Order of two Bloch levels at R in a simple cubic lattice with space group Pm3̄m

A particle in the infinite continuum has H = −∇² + V, with

V = 0.4 C₁ − 0.2 C₂
C₁ = cos 2x + cos 2y + cos 2z
C₂ = cos 2x cos y + cos 2x cos z + cyclic

Lengths are in units of a/2π and energies of (2πħ/a)²/2m, for a cube of side a. Reciprocal vectors G = (h, j, l) have integer entries, and |G|² = h² + j² + l².

At Bloch vector k = (1/2, 1/2, 1/2), sector A is even under (x, y, z) → (−y, −x, z) and (x, y, −z), and odd under (x, −y, z). Sector B is even under (−y, −x, z), (−z, y, −x) and (x, −y, z). Bound their lowest levels, E_A and E_B, and Δ = E_B − E_A. “+ cyclic” adds the two images, under x → y → z → x, of all the terms before it in its sum.

Bounds are rounded outwards (lower ones down, upper ones up). Percentages, and bounds on Δ for this V, come from the printed numbers.

Term by term V ≥ −(0.4×3 + 0.2×6) = −2.4, and subdividing the cell proves V ≥ v = −1.33.

Sector A has symmetrized waves of kinetic energy 0.75, 2.75, 2.75, …, of which 15 are needed.

function | kinetic energy t | mean square
f₁ = sin(x/2) sin(y/2) cos(z/2) | 0.75 | 1/8
f₂ = sin(3x/2) sin(y/2) cos(z/2) + sin(x/2) sin(3y/2) cos(z/2) | 2.75 | 1/4
f₃ = sin(x/2) sin(y/2) cos(3z/2) | 2.75 | 1/8
f₄ = sin(3x/2) sin(3y/2) cos(z/2) | 4.75 | 1/8
f₅ = sin(3x/2) sin(y/2) cos(3z/2) + sin(x/2) sin(3y/2) cos(3z/2) | 4.75 | 1/4
f₆ = sin(5x/2) sin(y/2) cos(z/2) + sin(x/2) sin(5y/2) cos(z/2) | 6.75 | 1/4
f₇ = sin(3x/2) sin(3y/2) cos(3z/2) | 6.75 | 1/8
f₈ = sin(x/2) sin(y/2) cos(5z/2) | 6.75 | 1/8
f₉ = sin(5x/2) sin(3y/2) cos(z/2) + sin(3x/2) sin(5y/2) cos(z/2) | 8.75 | 1/4
f₁₀ = sin(5x/2) sin(y/2) cos(3z/2) + sin(x/2) sin(5y/2) cos(3z/2) | 8.75 | 1/4
f₁₁ = sin(3x/2) sin(y/2) cos(5z/2) + sin(x/2) sin(3y/2) cos(5z/2) | 8.75 | 1/4
f₁₂ = sin(5x/2) sin(3y/2) cos(3z/2) + sin(3x/2) sin(5y/2) cos(3z/2) | 10.75 | 1/4
f₁₃ = sin(5x/2) sin(y/2) cos(5z/2) + sin(x/2) sin(5y/2) cos(5z/2) | 12.75 | 1/4
f₁₄ = sin(x/2) sin(y/2) cos(7z/2) | 12.75 | 1/8
f₁₅ = sin(3x/2) sin(y/2) cos(7z/2) + sin(x/2) sin(3y/2) cos(7z/2) | 14.75 | 1/4

C₁f₁ = −(1/2) f₂ + (1/2) f₃ + (1/2) f₆ + (1/2) f₈
C₂f₁ = −(1/2) f₃ − (1/2) f₄ − (1/2) f₈ + (1/4) f₉ + (1/4) f₁₀ + (1/4) f₁₁
Vf₁ = −0.2 f₂ + 0.3 f₃ + 0.1 f₄ + 0.2 f₆ + 0.3 f₈ − 0.05 f₉ − 0.05 f₁₀ − 0.05 f₁₁
C₁f₃ = (1/2) f₁ − (1/2) f₅ + (1/2) f₁₀ + (1/2) f₁₄
C₂f₃ = −(1/2) f₁ + (1/4) f₅ + (1/4) f₆ − (1/2) f₇ − (1/4) f₁₀ − (1/4) f₁₁ + (1/4) f₁₂ + (1/4) f₁₃ − (1/2) f₁₄ + (1/4) f₁₅
Vf₃ = 0.3 f₁ − 0.25 f₅ − 0.05 f₆ + 0.1 f₇ + 0.25 f₁₀ + 0.05 f₁₁ − 0.05 f₁₂ − 0.05 f₁₃ + 0.3 f₁₄ − 0.05 f₁₅

So f₁ has energy θ = 0.75, and squared couplings (after normalization) w₂ = 0.2²×2 = 0.08, w₃ = 0.3² = 0.09, w₄ = 0.1² = 0.01, w₆ = 0.2²×2 = 0.08, w₈ = 0.3² = 0.09, w₉ = 0.05²×2 = 0.005, w₁₀ = 0.05²×2 = 0.005 and w₁₁ = 0.05²×2 = 0.005. Orthogonal to f₁ and f₃, H ≥ t + v ≥ 2.75 − 1.33 = 1.42. So E = 0.569 is a lower bound if the Schur complement of H − E on f₁ and f₃ is nonnegative. Each other function lowers that by at most the product of its couplings over t + v − E, which leaves 1/8 × [[a, b], [b, c]], with
a = 0.181 − 0.08/0.851 − 0.01/2.851 − 0.17/4.851 − 0.015/6.851 ≥ 0.0462
c = 2.181 − 0.125/2.851 − 0.015/4.851 − 0.13/6.851 − 0.005/8.851 − 0.095/10.851 − 0.005/12.851 ≥ 2.1053
|b| = |0.3 + 0.02/4.851 + 0.03/6.851| ≤ 0.3086
As a > 0 and ac ≥ b², E_A ≥ 0.569. From above, f₁ + u f₃ has energy (0.75 + 0.6 u + 2.75 u²)/(1 + u²), and u = −0.15 gives E_A ≤ 0.706.

Sector B starts at t = 0.75, 2.75, 4.75, …, of which ten are needed.

function | t | mean square
g₁ = cos(x/2) cos(y/2) cos(z/2) | 0.75 | 1/8
g₂ = cos(3x/2) cos(y/2) cos(z/2) + cyclic | 2.75 | 3/8
g₃ = cos(3x/2) cos(3y/2) cos(z/2) + cyclic | 4.75 | 3/8
g₄ = cos(5x/2) cos(y/2) cos(z/2) + cyclic | 6.75 | 3/8
g₅ = cos(3x/2) cos(3y/2) cos(3z/2) | 6.75 | 1/8
g₆ = cos(5x/2) cos(3y/2) cos(z/2) + cos(5x/2) cos(y/2) cos(3z/2) + cyclic | 8.75 | 3/4
g₇ = cos(5x/2) cos(3y/2) cos(3z/2) + cyclic | 10.75 | 3/8
g₈ = cos(7x/2) cos(y/2) cos(z/2) + cyclic | 12.75 | 3/8
g₉ = cos(5x/2) cos(5y/2) cos(z/2) + cyclic | 12.75 | 3/8
g₁₀ = cos(7x/2) cos(3y/2) cos(z/2) + cos(7x/2) cos(y/2) cos(3z/2) + cyclic | 14.75 | 3/4

C₁g₁ = (1/2) g₂ + (1/2) g₄
C₂g₁ = (1/2) g₂ + (1/2) g₃ + (1/2) g₄ + (1/4) g₆
Vg₁ = 0.1 g₂ − 0.1 g₃ + 0.1 g₄ − 0.05 g₆
C₁g₂ = (3/2) g₁ + g₃ + (1/2) g₆ + (1/2) g₈
C₂g₂ = (3/2) g₁ + g₂ + (1/2) g₃ + (1/2) g₄ + (3/2) g₅ + (1/2) g₆ + (1/2) g₇ + (1/2) g₈ + (1/2) g₉ + (1/4) g₁₀
Vg₂ = 0.3 g₁ − 0.2 g₂ + 0.3 g₃ − 0.1 g₄ − 0.3 g₅ + 0.1 g₆ − 0.1 g₇ + 0.1 g₈ − 0.1 g₉ − 0.05 g₁₀

Here θ = 0.75, and w₂ = 0.1²×3 = 0.03, w₃ = 0.1²×3 = 0.03, w₄ = 0.1²×3 = 0.03 and w₆ = 0.05²×6 = 0.015. Keeping g₁ and g₂, with E = 0.7083 below 4.75 − 1.33:
a = 0.0417 − 0.03/2.7117 − 0.03/4.7117 − 0.015/6.7117 ≥ 0.02203
c = 5.5251 − 0.27/2.7117 − 0.12/4.7117 − 0.06/6.7117 − 0.03/8.7117 − 0.06/10.7117 − 0.015/12.7117 ≥ 5.38089
|b| = |0.3 + 0.09/2.7117 + 0.03/4.7117 + 0.03/6.7117| ≤ 0.34403
As a > 0 and ac ≥ b², E_B ≥ 0.7083. From above, g₁ + u g₂ has energy (0.75 + 0.6 u + 7.65 u²)/(1 + 3 u²), and u = −0.055 gives E_B ≤ 0.7335.

So far 0.0023 ≤ Δ ≤ 0.1645, which already puts A lower. Now let P project on a sector's n functions of least kinetic energy, listed above or not. Ritz's upper bound ignores the rest. Schur's lower bound keeps the couplings to them, but lowers V to −1.33 among them. Aronszajn's lowers W = V + 1.33 ≥ 0 to WP(PWP)⁻¹PW, and also bounds the second level, which Temple's inequality needs.

sector | n | Ritz (upper) | Schur | Aronszajn | Temple | (upper − best lower)/splitting | time
A | 1 | 0.75 | 0.52 | 0.54 | 0.20 | 274% | 4 ms
A | 3 | 0.671 | 0.628 | 0.630 | 0.569 | 54% | 4 ms
A | 8 | 0.6410 | 0.6376 | 0.6377 | 0.6292 | 4.3% | 5 ms
A | 22 | 0.638174 | 0.638145 | 0.638145 | 0.637925 | 0.038% | 6 ms
A | 50 | 0.63814748 | 0.63814741 | 0.63814741 | 0.63814652 | 9.1×10⁻⁵% | 10 ms
B | 1 | 0.750 | 0.689 | 0.691 | 0.606 | 77% | 3 ms
B | 3 | 0.7229 | 0.7128 | 0.7130 | 0.6929 | 13% | 5 ms
B | 7 | 0.714748 | 0.714677 | 0.714678 | 0.714266 | 0.091% | 4 ms
B | 16 | 0.7146844 | 0.7146828 | 0.7146828 | 0.7146669 | 0.0021% | 6 ms

Hence 0.07653532 ≤ Δ ≤ 0.07653699, and A is lower. Among all the levels at this k (uncertified), E_A is shared by bands 2 to 4 and E_B is band 8.

First-order perturbation theory gives Δ = 0, missing the splitting. Second order gives 0.75 − 0.17/2 − 0.01/4 − 0.17/6 − 0.015/8 ≈ 0.63229 for A, which is provably too low, by about 7.7% of |Δ|. For B it gives 0.75 − 0.03/2 − 0.03/4 − 0.03/6 − 0.015/8 ≈ 0.72063, which is provably too high, by about 7.8% of |Δ|.

By Hellmann–Feynman, ⟨C⟩ is a level's slope in that term's amplitude. Every term has mean 0 in f₁ and g₁. The means in the converged states are uncertified, and the last column is proved.

term | mean in state A | in state B | Δ without the term
C₁ | −0.43 | −0.25 | [−0.0227, −0.0226]
C₂ | 0.22 | −0.11 | [−0.000001, 0.000001]

Removing C₁ reverses the order.